Casimir bounds for spins 5/2 on a polyhedron of 4 triangles, 2 pentagons and 2 hexagons

All 11 sites have spin s = 5/2. H = Σ J Sᵢ·Sⱼ over 17 bonds:
J = 3 on 1–2, 1–3, 2–10, 4–6, 5–6, 6–7, 6–8, 9–10, 9–11
J = 1 on 1–7, 2–3, 3–4, 4–5, 5–11, 7–8, 8–9, 10–11
Bound E₀, the lowest of its 3.6×10⁸ energies, by splitting H into solvable pieces.

Bounds, including those in the coupled state's steps, are rounded outwards (lower ones down, upper ones up). Gaps, the slack and its shares come from the printed numbers.

If H is a sum of pieces, E₀ is at least the sum of their lowest eigenvalues. S(A) sums the spins on the sites A, so S(A)² = Σ s(s+1) + 2Σ Sᵢ·Sⱼ. Two such spins of sizes a and b, coupled to c (written a ⊗ b → c), have S(A)·S(B) = [c(c+1) − a(a+1) − b(b+1)]/2. Images are under (1 9)(2 10)(3 11)(4 5)(7 8).

Minimizing each bond, E₀ ≥ −9×3×(5/2)×(5/2 + 1) − 8×(5/2)×(5/2 + 1) = −306.25. That would need S₆·S(4,5,7,8) = −4×8.75 = −35, below its minimum −27.5.

A star is a site with some of its neighbours. A linear program shares the couplings among stars:
  2.5 S₆·S(4,5,7,8) ≥ −2.5×(5/2)×(10 + 1) = −68.75
  S₃·S(1,2,4) ≥ −(5/2)×(15/2 + 1) = −21.25; likewise S₁₁·S(5,9,10)
  0.5 S₇·S(1,6,8) ≥ −0.5×(5/2)×(15/2 + 1) = −10.625; likewise S₈·S(6,7,9)
  1.5 S₁·S(2,3) ≥ −1.5×(5/2)×(5 + 1) = −22.5; likewise S₉·S(10,11)
  0.5 S₁·S(3,7) ≥ −0.5×(5/2)×(5 + 1) = −7.5; likewise S₉·S(8,11)
  1.5 S₂·S(1,10) ≥ −1.5×(5/2)×(5 + 1) = −22.5; likewise S₁₀·S(2,9)
  0.5 S₄·S(5,6) ≥ −0.5×(5/2)×(5 + 1) = −7.5; likewise S₅·S(4,6)
Pairs in several pieces get their full J: 2×1.5 = 3 on 1–2, 2–10; 1.5 + 1 + 0.5 = 3 on 1–3; 2×0.5 = 1 on 1–7, 4–5, 7–8; 2.5 + 0.5 = 3 on 4–6, 6–7 (and pairs equivalent by symmetry). So E₀ ≥ −68.75 − 2×21.25 − 2×10.625 − 2×22.5 − 2×7.5 − 2×22.5 − 2×7.5 = −252.5. No weights do better: ⟨Sᵢ·Sⱼ⟩ = −6.25 on 1–2, 1–7, 2–3, 3–4, 5–11, 6–7, 6–8, 8–9, 9–10, 10–11; −8.75 on 1–3, 2–10, 7–8, 9–11; −7.5 on 4–5, 4–6, 5–6 obeys all such inequalities at this energy. But it makes S(4,5,6)² = 26.25 + 2×(−3×7.5) = −18.75, below its minimum 0.75.

Adding triangles:
  2 S₆·S(4,5,7,8) ≥ −2×(5/2)×(10 + 1) = −55
  0.5 S₁·S(2,3,7) ≥ −0.5×(5/2)×(15/2 + 1) = −10.625; likewise S₉·S(8,10,11)
  0.5 S₁·S(3,7) ≥ −0.5×(5/2)×(5 + 1) = −7.5; likewise S₉·S(8,11)
  0.5 S(1,2,3)² ≥ 0.5×(1/2)×(3/2) = 0.375; likewise S(9,10,11)²
  1.5 S₂·S(1,10) ≥ −1.5×(5/2)×(5 + 1) = −22.5; likewise S₁₀·S(2,9)
  S₃·S(1,4) ≥ −(5/2)×(5 + 1) = −15; likewise S₁₁·S(5,9)
  0.5 S(4,5,6)² ≥ 0.5×(1/2)×(3/2) = 0.375
  0.5 S(6,7,8)² ≥ 0.5×(1/2)×(3/2) = 0.375
Pairs in several pieces get their full J: 1.5 + 1 + 0.5 = 3 on 1–2; 2×1 + 2×0.5 = 3 on 1–3; 2×0.5 = 1 on 1–7; 2×1.5 = 3 on 2–10; 2 + 1 = 3 on 4–6, 6–7 (and pairs equivalent by symmetry). Subtract the squares' s(s+1) terms, 6×8.75 = 52.5. So E₀ ≥ −55 − 2×10.625 − 2×7.5 + 2×0.375 − 2×22.5 − 2×15 + 0.375 + 0.375 − 52.5 = −217.25.

S(A)², S(B)² and S(A)·S(B) commute, so mixed pieces are solvable too, bonded or not:
  −(21/50) S(3,4)·S(1,2,7) + (29/100) S(3,4)² + (23/200) S(1,2,7)² is least at 0 ⊗ 1/2 → 1/2: −(21/50)×0 + (29/100)×0 + (23/200)×(3/4) = 69/800 [2 images]
  3 S₆·S(4,5,7,8) + (1/2) S(4,5,7,8)² is least at 5/2 ⊗ 7 → 9/2: 3×(−20) + (1/2)×56 = −32
  −(23/100) S₇·S(1,2,3,4) + (21/100) S(1,2,3,4)² is least at 5/2 ⊗ 1 → 7/2: −(23/100)×(5/2) + (21/100)×2 = −31/200 [2 images]
  2 S₁·S(2,3) + (1/2) S(2,3)² is least at 5/2 ⊗ 5 → 5/2: 2×(−15) + (1/2)×30 = −15 [2 images]
  S₁·S(3,7) + (13/40) S(3,7)² is least at 5/2 ⊗ 3 → 1/2: (−10) + (13/40)×12 = −61/10 [2 images]
  (7/20) S₁·S₂ ≥ −(7/20)×(5/2)×(5/2 + 1) = −49/16; likewise S₉·S₁₀
  3 S₂·S₁₀ ≥ −3×(5/2)×(5/2 + 1) = −105/4
  −(7/20) S₄·S₇ ≥ −(7/20)×(5/2)×(5/2) = −35/16; likewise S₅·S₈
  −S₄·S₈ ≥ −(5/2)×(5/2) = −25/4; likewise S₅·S₇
Pairs in several pieces get their full J: 2 + 21/50 + 7/20 + 23/100 = 3 on 1–2; 2 + 1 + 21/50 − 21/50 = 3 on 1–3; 21/50 − 21/50 = 0 on 1–4, 2–4; 1 + 23/100 − 23/100 = 1 on 1–7; 1 + 21/50 − 21/50 = 1 on 2–3; 23/100 − 23/100 = 0 on 2–7; 29/50 + 21/50 = 1 on 3–4; 13/20 − 23/100 − 21/50 = 0 on 3–7; 1 − 23/100 − 7/20 − 21/50 = 0 on 4–7; 1 − 1 = 0 on 4–8 (and pairs equivalent by symmetry). Subtract the squares' s(s+1) terms, (883/100)×(35/4) = 6181/80. So E₀ ≥ 2×69/800 − 32 − 2×31/200 − 2×15 − 2×61/10 − 2×49/16 − 105/4 − 2×35/16 − 2×25/4 − 6181/80 = −4017/20.

Any state's mean energy bounds E₀ from above. A collinear state with 2, 3, 6, 9 down frustrates 1–7, 2–3, 4–5, 5–11, 7–8, 10–11 and gives −9×18.75 − 2×6.25 + 6×6.25 = −143.75. In a coupled state Sᵢ acts as gᵢS(A) (projection theorem), with g = 1 at first. Joining A to B adds the energy K times the product S(A)·S(B), where K = Σ J gᵢgⱼ over the bonds between them:
  Align S(2,3) to 5: g = 1/2, inner bonds 1×6.25 = 6.25.
  Align S(4,5,8) to 15/2: g = 1/3, inner bonds 1×6.25 = 6.25.
  S₁ with S(2,3), 5/2 ⊗ 5 → 5/2: product (8.75 − 8.75 − 30)/2 = −15, K = 2×3×(1/2) = 3, energy −45; g scales by (8.75 − 15)/8.75 = −5/7 and 12/7.
  S(1,2,3) with S₉, 5/2 ⊗ 5/2 → 5: product (30 − 8.75 − 8.75)/2 = 6.25, K = 0, energy 0; g scales by 1/2 and 1/2.
  S(1,2,3,9) with S₁₀, 5 ⊗ 5/2 → 5/2: product (8.75 − 30 − 8.75)/2 = −15, K = 3×(3/7) + 3×(1/2) = 39/14, energy −585/14; g scales by (30 − 15)/8.75 = 12/7 and −5/7.
  S(1,2,3,9,10) with S₁₁, 5/2 ⊗ 5/2 → 1: product (2 − 8.75 − 8.75)/2 = −7.75, K = 3×(6/7) + 1×(−5/7) = 13/7, energy −403/28; g scales by 1/2 and 1/2.
  S(1,2,3,9,10,11) with S(4,5,8), 1 ⊗ 15/2 → 13/2: product (48.75 − 2 − 63.75)/2 = −8.5, K = 1×(1/3)×(18/49) + 1×(1/3)×(3/7) + 1×(1/3)×(1/2) = 127/294, energy −2159/588; g scales by (2 − 8.5)/48.75 = −2/15 and 17/15.
  S(1…5,8,9,10,11) with S₇, 13/2 ⊗ 5/2 → 9: product (90 − 48.75 − 8.75)/2 = 16.25, K = 1×(2/49) + 1×(17/45) = 923/2205, energy < 6.8022; g scales by (48.75 + 16.25)/90 = 13/18 and 5/18.
  S(1…5,7…11) with S₆, 9 ⊗ 5/2 → 13/2: product (48.75 − 90 − 8.75)/2 = −25, K = 3×3×(221/810) + 3×(5/18) = 148/45, energy −740/9.
So E₀ ≤ 2×6.25 − 45 − 585/14 − 403/28 − 2159/588 + 6.8022 − 740/9 < −167.77, with S = 13/2.

method | certified E₀ | relative gap to −179.62
17 bonds | ≥ −306.25 | 70%
+ 51 stars | ≥ −252.50 | 41%
+ 4 triangles | ≥ −217.25 | 21%
16 pieces as above | ≥ −200.85 | 12%
best mixed pieces found on pairs, ≤ 6 connected sites, stars or bicliques (0.4 s) | ≥ −191.49 | 6.6%
SDP, ⟨O†O⟩ ≥ 0 for O linear in the spins (30 moments, <0.1 s) | ≥ −216.35 | 20%
SDP, O quadratic (820 moments, 0.8 s) | ≥ −181.17 | 0.86%
collinear | ≤ −143.75 | 20%
coupled | ≤ −167.77 | 6.6%
matrix-product state (80 multiplets kept, S = 9/2, 5 s) | ≤ −179.62 | 0

Uncertified ⟨Sᵢ·Sⱼ⟩, averaged over images, in the matrix-product state (coupled state in brackets): −6.87 (−7.50) on 1–2, −7.11 (−7.07) on 1–3, −3.26 (−0.28) on 1–7, 5.10 (5.89) on 2–3, −7.53 (−6.43) on 2–10, −5.64 (−1.23) on 3–4, 3.08 (6.25) on 4–5, −6.01 (−6.82) on 4–6, −5.81 (−6.88) on 6–7, 2.26 (6.14) on 7–8. The last split's slack, −179.62 + 200.85 = 21.23, divides among its pieces by how far their means in that state (from unrounded correlations) exceed their minima:
piece | mean | minimum | share with images
S₁·S(3,7) + 0.325 S(3,7)² | −3.87 | −6.1 | 21%
−0.42 S(3,4)·S(1,2,7) + 0.29 S(3,4)² + 0.115 S(1,2,7)² | 2.1 | 69/800 | 19%
3 S₂·S₁₀ | −22.6 | −26.25 | 17%
−0.35 S₄·S₇ | −0.97 | −2.1875 | 11%
2 S₁·S(2,3) + 0.5 S(2,3)² | −14.11 | −15 | 8%
3 S₆·S(4,5,7,8) + 0.5 S(4,5,7,8)² | −30.4 | −32 | 8%
−0.23 S₇·S(1,2,3,4) + 0.21 S(1,2,3,4)² | 0.64 | −0.155 | 7%
0.35 S₁·S₂ | −2.40 | −3.0625 | 6%
−S₄·S₈ | −6.06 | −6.25 | 2%
Rounding makes the shares total 99%.